How much do the electrons of Fm³⁶⁺ repel?

The fermium ion Fm³⁶⁺ has 64 electrons and a fixed nucleus, with H = Σᵢ(−½∇ᵢ² − 100/rᵢ) + W (continuum, nonrelativistic, atomic units), where W sums 1/rᵢⱼ over 2016 pairs. Bound ⟨W⟩ and ⟨Σ1/rᵢ⟩ in an exact ground state, of energy E.

Bounds are rounded outwards (lower ones down, upper ones up). The gap and percentages come from the printed numbers.

The Hartree–Fock determinant [Kr] 4d¹⁰ 4f¹⁴ 5s² 5p² ³P gives E ≤ −30669. So for any number t, a lower bound L on H + tW gives, in the ground state, t⟨W⟩ ≥ L − E ≥ L + 30669. Smearing the 64 electrons to Gaussians of width s lowers their repulsion, and their difference from a screening charge (charges q shaped like exp(−r²/a²)) has a positive Coulomb energy. Dropping that square gives Onsager's inequality W ≥ Σᵢu(rᵢ) − D, with u(r) = maxₛ[Σq erf(r/√(a² + s²))/r − 1/(√(2π)s)] and D = ΣΣqq′/√(π(a² + a′²)). That leaves independent electrons, whose lowest levels we add up. At t = 0, (q, a) = (1.9, 0.015), (7.2, 0.046), (18.2, 0.12), (36.1, 0.29) gives D ≤ 8859.41 (the unrounded sum of self-energies near 96.0, 450, 1101, 1793 and cross terms near 319, 323, 267, 1151, 999, 2362). At a few radii, with one term for each Gaussian and the smeared electron's self-energy last, adding the terms as rounded:

r | best s | u(r) | screened charge 100 − ru
0.01 | 0.010 | 108 + 170 + 170 + 140 − 40 = 548 | 94.5
0.02 | 0.013 | 80 + 161 + 169 + 140 − 31 = 519 | 89.6
0.05 | 0.022 | 37.7 + 120.2 + 159.4 + 138.7 − 18.1 = 437.9 | 78.1
0.1 | 0.035 | 19.0 + 71.0 + 135.1 + 134.2 − 11.4 = 347.9 | 65.2
0.2 | 0.059 | 9.5 + 36.0 + 87.9 + 119.3 − 6.8 = 245.9 | 50.8
0.5 | 0.15 | 3.80 + 14.40 + 36.39 + 70.01 − 2.66 = 121.94 | 39.0
1 | 0.39 | 1.90 + 7.20 + 18.19 + 35.97 − 1.02 = 62.24 | 37.8

Lower bounds on the filled levels of −½∇² − 100/r + u are 1s² −4467.16, 2s² −830.58, 2p⁶ −809.34, 3s² −249.18, 3p⁶ −238.23, 3d¹⁰ −217.31, 4s² −96.76, 4p⁶ −91.44, 4d¹⁰ −81.34, 4f¹⁴ −67.22, 5s² −49.70, 5p² −47.24, so E ≥ −22242.88 − 8859.41 ≥ −31103. That gap, 434 or 1.4% of the upper bound's size, gets divided by t, so t can't be small, while a large t distorts the atom.

The ground state's kinetic energy is |E| (virial theorem), so rescaling it gives the sharper 2|E| − t⟨W⟩ ≤ 2√(|E||L|). As |E| − √(|E||L|) grows with |E| here, 30669 may stand for |E|. The table shows both versions.

t | L | ⟨W⟩, plain | ⟨W⟩, rescaled
−1 | −40800 | ≤ 10131 | ≤ 9410
−0.95 | −40251 | ≤ 10087 | ≤ 9402
−0.7 | −37602 | ≤ 9905 | ≤ 9401
−0.5 | −35605 | ≤ 9872 | ≤ 9504
−0.3 | −33718 | ≤ 10164 | ≤ 9923
−0.2 | −32817 | ≤ 10740 | ≤ 10559
−0.1 | −31945 | ≤ 12760 | ≤ 12630
0.1 | −30291 | ≥ 3780 | ≥ 3791
0.2 | −29510 | ≥ 5795 | ≥ 5850
0.3 | −28761 | ≥ 6360 | ≥ 6462
0.5 | −27374 | ≥ 6590 | ≥ 6777
0.7 | −26174 | ≥ 6421 | ≥ 6675
1 | −24750 | ≥ 5919 | ≥ 6235

At t = −0.7, with u and D multiplied by 0.3, (q, a) = (1.9, 0.015), (8, 0.046), (22.8, 0.12), (31, 0.23) gives 0.3D ≤ 3288.62 (the unrounded sum of self-energies near 28.8, 167, 518, 500 and cross terms near 106, 121, 86.5, 480, 358, 922) and, per electron, the lower bounds 1s² −4818.41, 2s² −1105.42, 2p⁶ −1098.13, 3s² −449.71, 3p⁶ −445.47, 3d¹⁰ −437.46, 4s² −237.88, 4p⁶ −235.46, 4d¹⁰ −230.93, 4f¹⁴ −224.74, 5s² −147.07, 5p² −145.71, so H + tW ≥ −34313.02 − 3288.62 ≥ −37602. Hence ⟨W⟩ ≤ 2(30669 − √(30669 × 37602))/(−0.7) ≤ 9401.

At t = 0.5, with u and D multiplied by 1.5, (q, a) = (3.9, 0.022), (14.9, 0.082), (25.7, 0.25), (19.1, 0.62) gives 1.5D ≤ 10481.11 (the unrounded sum of self-energies near 414, 1620, 1581, 352 and cross terms near 1158, 676, 203, 2463, 770, 1243) and, per electron, the lower bounds 1s² −4291.72, 2s² −699.33, 2p⁶ −670.11, 3s² −159.39, 3p⁶ −145.58, 3d¹⁰ −119.16, 4s² −33.84, 4p⁶ −28.19, 4d¹⁰ −17.84, 5s² −6.68, 5p⁶ −5.06, 4f¹⁰ −4.70, so H + tW ≥ −16892.56 − 10481.11 ≥ −27374. Hence ⟨W⟩ ≥ 2(30669 − √(30669 × 27374))/0.5 ≥ 6777.

So 6777 ≤ ⟨W⟩ ≤ 9401, around the determinant's 8583. The width is 31% of that value and 6.0 times the energy gap, and rescaling removed 20% of the plain interval. The virial theorem also gives 100⟨Σ1/rᵢ⟩ = ⟨W⟩ + 2|E|, so ⟨Σ1/rᵢ⟩ is between (6777 + 61338)/100 ≥ 681 and (9401 + 62206)/100 ≤ 717. The determinant has 2 × 99.4 + 2 × 23.7 + 6 × 23.7 + 2 × 9.4 + 6 × 9.4 + 10 × 9.3 + 2 × 4.4 + 6 × 4.3 + 10 × 4.2 + 14 × 4.0 + 2 × 2.3 + 2 × 2.3 ≈ 698, subshell by subshell. The ratio of repulsion to nuclear attraction, ⟨W⟩/(⟨W⟩ + 2|E|), lies between 0.098 and 0.133.